Bazley's matrices for the lowest Dᵒ state of two particles of masses 3 and 1 around a charge 6

In the continuum, with a fixed nucleus, in units of 1/6 bohr and 36 hartree,
H = p₁²/6 + p₂²/2 − 1/r₁ − 1/r₂ + 1/(6r₁₂).
Bound E, the bottom of the spectrum with L = 2 and odd parity.

Final and intermediate bounds are rounded outwards (lower ones down, upper ones up), with their coefficients rounded in the safe direction. Gaps come from the printed bounds.

1. No repulsion. The lowest Dᵒ levels Eₖ are −31/72 (2p3d), −13/32 (2p4d), −79/200 (2p5d) and −7/18 (2p6d), with the continuum at −3/8, so E ≥ −0.43056. The radial functions, before normalizing, are
2p of particle 1: r·e^(−3r/2); 3d of particle 2: r²e^(−r/3); 4d of particle 2: (12r² − r³)e^(−r/4); 5d of particle 2: (525r² − 70r³ + 2r⁴)e^(−r/5).

2. The matrix B of r₁₂. With x < y the two radii, r₁₂'s Legendre series contains (x²/(3y) + y)P₀ and (x⁴/(7y³) − x²/(3y))P₂. Call the radial integrals Dₖ. For example, particle 1's 2p cloud, spherically averaged, lies at a mean distance r + 10/(9r) − (10/(9r) + 5/3 + r + r²/4)e^(−3r) from a point at radius r.
B₁₁ = D₀ − D₂/5 ≈ 10.6467, with D₀ ≈ 10.6234, D₂ ≈ −0.1164
B₁₂ = D₀ − D₂/5 ≈ −3.34762, with D₀ ≈ −3.35292, D₂ ≈ −0.02650
B₂₂ = D₀ − D₂/5 ≈ 21.0827, with D₀ ≈ 21.0694, D₂ ≈ −0.0665
B₁₃ = D₀ − D₂/5 ≈ −1.30706, with D₀ ≈ −1.310013, D₂ ≈ −0.014782
B₂₃ = D₀ − D₂/5 ≈ −6.15057, with D₀ ≈ −6.154406, D₂ ≈ −0.019158
B₃₃ = D₀ − D₂/5 ≈ 34.5530, with D₀ ≈ 34.5444, D₂ ≈ −0.0429

3. Projecting the repulsion. On any span of these states, 1/(6r₁₂) ≥ B⁻¹/6 by Cauchy–Schwarz, while states outside it keep at least the next bare level. With 2p3d alone, B₁₁ ≤ 10.647 gives E ≥ min(−31/72 + 1/(6·10.647), −13/32) ≥ −0.41491.
For more states, let M = 6B + diag(1/(Eₖ − e)). By Sylvester's law of inertia, the projected operator has as many levels below e as there are Eₖ < e, less the number of M's negative pivots. Each M below comes from the rounded B, and its pivots have the same signs with the exact B.
With 2p4d added, at e = −0.41450, above one bare level, M ≈ [1.5965, −20.08572; −20.08572, 247.7083] has pivots 1.60, −4.99. So E ≥ −0.41450.
With 2p5d added, at e = −0.41438, above one bare level, M ≈ [2.0585, −20.08572, −7.84236; −20.08572, 249.4974, −36.90342; −7.84236, −36.90342, 258.9176] has pivots 2.06, 53.5, −11.4. So E ≥ −0.41438.
Likewise, at e = −0.39732, above two bare levels, M ≈ [33.7919, −20.08572, −7.84236; −20.08572, 14.5141, −36.90342; −7.84236, −36.90342, 638.3525] has pivots 33.8, 2.58, −34.3, so the second Dᵒ level is at least −0.39732.

4. A trial state. Couple the orbitals r·e^(−11r) (p) and r²e^(−2r) (d), which have ⟨p²⟩ = 121 and 4, and ⟨1/r⟩ = 11/2 and 2/3.
The first has the potential 1/r − (1/r + 33/2 + 121r + 1331r²/3)e^(−22r), which over the second's radial density (1024r⁶/45)e^(−4r) gives F⁰ ≈ 2/3 − 0.0000088 − 0.0000337 − 0.0000665 − 0.0000750 ≈ 0.6664827. Slater's other integral is F² ≈ 0.0319125, and 1/r₁₂ gives F⁰ − F²/5 ≈ 0.6601002.
Multiplying the exponents by t gives ⟨H⟩ ≤ 22.16667t² − 6.056649t, whose minimum at t ≈ 0.1366 proves E ≤ −0.41371.

Result: −0.41438 ≤ E ≤ −0.41371. Relative to the trial energy's rise above step 1, 0.01685, the gaps are 7.1% (one state), 4.7% (two states) and 4.0% (three states). Removing the outer particle within this sector takes between 1.393 and 1.418 hartrees.

Second case. With a fixed nucleus, in units of 1/10 bohr and 100 hartree,
H = p₁²/6 + p₂²/2 − 1/r₁ − 1/r₂ + 1/(10r₁₂).

1. No repulsion. The lowest Dᵒ levels Eₖ are −31/72 (2p3d), −13/32 (2p4d), −79/200 (2p5d) and −7/18 (2p6d), with the continuum at −3/8, so E ≥ −0.430556. The radial functions, before normalizing, are
2p of particle 1: r·e^(−3r/2); 3d of particle 2: r²e^(−r/3); 4d of particle 2: (12r² − r³)e^(−r/4); 5d of particle 2: (525r² − 70r³ + 2r⁴)e^(−r/5).

2. The matrix B of r₁₂. As in the last case.

3. Projecting the repulsion. On any span of these states, 1/(10r₁₂) ≥ B⁻¹/10 by Cauchy–Schwarz, while states outside it keep at least the next bare level. With 2p3d alone, B₁₁ ≤ 10.647 gives E ≥ min(−31/72 + 1/(10·10.647), −13/32) ≥ −0.421164.
For more states, let M = 10B + diag(1/(Eₖ − e)).
With 2p4d added, at e = −0.420796, above one bare level, M ≈ [4.0033, −33.47620; −33.47620, 279.5744] has pivots 4.00, −0.36. So E ≥ −0.420796.
With 2p5d added, at e = −0.420689, above one bare level, M ≈ [5.1145, −33.47620, −13.07060; −33.47620, 280.0839, −61.50570; −13.07060, −61.50570, 384.4572] has pivots 5.11, 61.0, −3.64. So E ≥ −0.420689.
Likewise, at e = −0.400890, above two bare levels, M ≈ [72.7579, −33.47620, −13.07060; −33.47620, 24.2598, −61.50570; −13.07060, −61.50570, 515.3093] has pivots 72.8, 8.86, −1.74, so the second Dᵒ level is at least −0.400890.

4. A trial state. Couple the orbitals r·e^(−5r) (p) and r²e^(−r) (d), which have ⟨p²⟩ = 25 and 1, and ⟨1/r⟩ = 5/2 and 1/3.
The first has the potential 1/r − (1/r + 15/2 + 25r + 125r²/3)e^(−10r), which over the second's radial density (8r⁶/45)e^(−2r) gives F⁰ ≈ 1/3 − 0.0000071 − 0.000027 − 0.000052 − 0.000058 ≈ 0.333189. Slater's other integral is F² ≈ 0.019097, and 1/r₁₂ gives F⁰ − F²/5 ≈ 0.329370.
Multiplying the exponents by t gives ⟨H⟩ ≤ 4.666667t² − 2.800396t, whose minimum at t ≈ 0.3000 proves E ≤ −0.420118.

Result: −0.420689 ≤ E ≤ −0.420118. Relative to the trial energy's rise above step 1, 0.010438, the gaps are 10.0% (one state), 6.5% (two states) and 5.5% (three states). Removing the outer particle within this sector takes between 4.511 and 4.569 hartrees.

Third case. With a fixed nucleus, in units of 1/20 bohr and 400 hartree,
H = p₁²/6 + p₂²/2 − 1/r₁ − 1/r₂ + 1/(20r₁₂).

1. No repulsion. As in the last case.

2. The matrix B of r₁₂. As in the last case.

3. Projecting the repulsion. On any span of these states, 1/(20r₁₂) ≥ B⁻¹/20 by Cauchy–Schwarz, while states outside it keep at least the next bare level. With 2p3d alone, B₁₁ ≤ 10.647 gives E ≥ min(−31/72 + 1/(20·10.647), −13/32) ≥ −0.425860.
For more states, let M = 20B + diag(1/(Eₖ − e)).
With 2p4d added, at e = −0.425641, above one bare level, M ≈ [9.4568, −66.95240; −66.95240, 473.2243] has pivots 9.46, −0.79. So E ≥ −0.425641.
With 2p5d added, at e = −0.425574, above one bare level, M ≈ [12.1935, −66.95240, −26.14120; −66.95240, 473.4031, −123.01140; −26.14120, −123.01140, 723.7675] has pivots 12.2, 106, −3.94. So E ≥ −0.425574.
Likewise, at e = −0.403578, above two bare levels, M ≈ [175.8661, −66.95240, −26.14120; −66.95240, 47.4025, −123.01140; −26.14120, −123.01140, 807.6373] has pivots 176, 21.9, −3.02, so the second Dᵒ level is at least −0.403578.

4. A trial state. Couple the orbitals r·e^(−19r) (p) and r²e^(−4r) (d), which have ⟨p²⟩ = 361 and 16, and ⟨1/r⟩ = 19/2 and 4/3.
The first has the potential 1/r − (1/r + 57/2 + 361r + 6859r²/3)e^(−38r), which over the second's radial density (131072r⁶/45)e^(−8r) gives F⁰ ≈ 4/3 − 0.000037 − 0.000137 − 0.000264 − 0.000291 ≈ 1.33260. Slater's other integral is F² ≈ 0.08405, and 1/r₁₂ gives F⁰ − F²/5 ≈ 1.31579.
Multiplying the exponents by t gives ⟨H⟩ ≤ 68.16667t² − 10.76754t, whose minimum at t ≈ 0.07898 proves E ≤ −0.425207.

Result: −0.425574 ≤ E ≤ −0.425207. Relative to the trial energy's rise above step 1, 0.005349, the gaps are 12.2% (one state), 8.1% (two states) and 6.9% (three states). Removing the outer particle within this sector takes between 20.08 and 20.23 hartrees.